Ten quantum particles joined as a tree with five leaves: bounds from springs

Ten distinguishable particles of mass 1 move in the one-dimensional continuum at zero total momentum. They are bonded along 1–2, 1–3, 1–5, 1–6, 2–7, 3–4, 7–8, 7–10, 8–9, and H = Σpᵢ²/2mᵢ + Σ_bonds v(r), with ħ = 1. Bound the ground-state energy E for v = ln r and v = r.

Bounds are rounded outwards (lower ones down, upper ones up), and the constants in their formulas in the safe direction. Percentages come from the printed numbers.

If the kinetic energy is at least Σap², with each p conjugate to its bond, then E is at least the sum of the lowest levels e(a) of ap² + v. The naive split divides each particle's 1/2m equally among its bonds. Any springs kr²/2 on the bonds give a split that wastes nothing: if their ground state has ⟨r²⟩ = (1/2)D on a bond, then a = kD²/2 and p = Σₗ⟨rₗ·r⟩pₗ/⟨r²⟩ (optimized Hall–Post). In the tables D, a and e are rounded down in turn, and sums count each bond of a row. For k = 1 the normal modes' z = ω² solve (z − 1)(z³ − 7z² + 13z − 5)(z⁵ − 10z⁴ + 32z³ − 40z² + 18z − 2) = 0, and are 0.163, 0.519, 0.627, 1, 1.51, 2.31, 2.50, 4.17, 5.20, so Σω = ΣD ≈ 11.57.
bonds | naive a | D | a
1–2 | 1/8 + 1/4 = 3/8 | 1.20724 | 0.72871
1–3 | 1/8 + 1/4 = 3/8 | 1.22999 | 0.75643
1–5, 1–6 | 1/8 + 1/2 = 5/8 | 1.30326 | 0.84924
2–7 | 1/4 + 1/6 = 5/12 | 1.23370 | 0.76100
3–4 | 1/4 + 1/2 = 3/4 | 1.35347 | 0.91594
7–8 | 1/6 + 1/4 = 5/12 | 1.25662 | 0.78954
7–10 | 1/6 + 1/2 = 2/3 | 1.32494 | 0.87773
8–9 | 1/4 + 1/2 = 3/4 | 1.35528 | 0.91839

For v = ln r, scaling gives e(a) ≥ −0.529838 + (ln a)/2. The best springs obey k ∝ 1/D, solved by iteration (0.1 s) and rounded.
bond | naive e | e at k = 1 | tuned k | D | a | e
1–2 | −1.0203 | −0.6881 | 1 | 1.21502 | 0.73813 | −0.6817
1–3 | −1.0203 | −0.6695 | 0.96 | 1.26328 | 0.76602 | −0.6632
1–5 (×2) | −0.7649 | −0.6116 | 0.87 | 1.39287 | 0.84393 | −0.6147
2–7 | −0.9676 | −0.6664 | 0.97 | 1.25587 | 0.76494 | −0.6639
3–4 | −0.6737 | −0.5738 | 0.81 | 1.49695 | 0.90754 | −0.5784
7–8 | −0.9676 | −0.6480 | 0.93 | 1.30791 | 0.79544 | −0.6443
7–10 | −0.7326 | −0.5951 | 0.85 | 1.43172 | 0.87117 | −0.5988
8–9 | −0.6737 | −0.5725 | 0.81 | 1.50038 | 0.91171 | −0.5761
Summing over bonds gives E ≥ −7.5856 (naive), −5.6366 (k = 1) and −5.6358 (tuned k). Parabolas α + 2.71 kr²/2 that touch v lie above it, so envelope theory gives Σα + (1/2)Σω ≤ −8.4831 + 5.4654 × √2.71, and E ≤ 0.5141. A Gaussian with variances sD has ⟨H⟩ ≤ 1.3664/s + 4.5 ln s − 4.3388, so E ≤ −5.2023 at s = 0.304. Write it as exp(−ρ²/4s). Any function of this hyperradius ρ sees at most −0.60729∇² + 9 ln ρ − 13.707 in 9 dimensions, the operator that reproduces those terms, so E ≤ −5.2816. On a tree, a product of two-body ground states has no cross terms, so E ≤ 9 e(1) ≤ −4.7685, as e(1) ≤ −0.529837.
Thus −5.6358 ≤ E ≤ −5.2816. Relative to ⟨T⟩ = 4.5, the three splits fall short by 51%, 7.9% and 7.9%, and the envelope misses by 129%. Tuning the springs closes under 1% of the gap left at k = 1.

For v = r, scaling gives e(a) ≥ 1.01879 a^(1/3). The best springs obey k ∝ 1/√D, solved by iteration (0.1 s) and rounded.
bond | naive e | e at k = 1 | tuned k | D | a | e
1–2 | 0.7346 | 0.91678 | 1 | 1.20997 | 0.73201 | 0.91817
1–3 | 0.7346 | 0.92826 | 0.99 | 1.23937 | 0.76033 | 0.92986
1–5 (×2) | 0.8710 | 0.96477 | 0.95 | 1.33551 | 0.84720 | 0.96400
2–7 | 0.7609 | 0.93013 | 0.99 | 1.24134 | 0.76275 | 0.93084
3–4 | 0.9256 | 0.98940 | 0.93 | 1.40118 | 0.91293 | 0.98831
7–8 | 0.7609 | 0.94162 | 0.97 | 1.27722 | 0.79117 | 0.94226
7–10 | 0.8899 | 0.97544 | 0.94 | 1.36465 | 0.87526 | 0.97453
8–9 | 0.9256 | 0.99028 | 0.93 | 1.40381 | 0.91636 | 0.98955
Summing over bonds gives E ≥ 7.4741 (naive), 8.60145 (k = 1) and 8.60152 (tuned k). Parabolas α + 1.4 kr²/2 that touch v lie above it, so envelope theory gives Σα + (1/2)Σω ≤ 3.3468 + 5.6669 × √1.4, and E ≤ 10.0520. A Gaussian with variances sD has ⟨H⟩ ≤ 1.4168/s + 8.2227 √s, so E ≤ 8.6473 at s = 0.492. Functions of its hyperradius see at most −0.62969∇² + 2.8180 ρ in 9 dimensions, so E ≤ 8.6373. On a tree, a product of two-body ground states has no cross terms, so E ≤ 9 e(1) ≤ 9.1692, as e(1) ≤ 1.0188.
Thus 8.60152 ≤ E ≤ 8.6373. Relative to the best upper bound, the three splits fall short by 13%, 0.42% and 0.41%, and the envelope misses by 16%. Tuning the springs closes under 1% of the gap left at k = 1.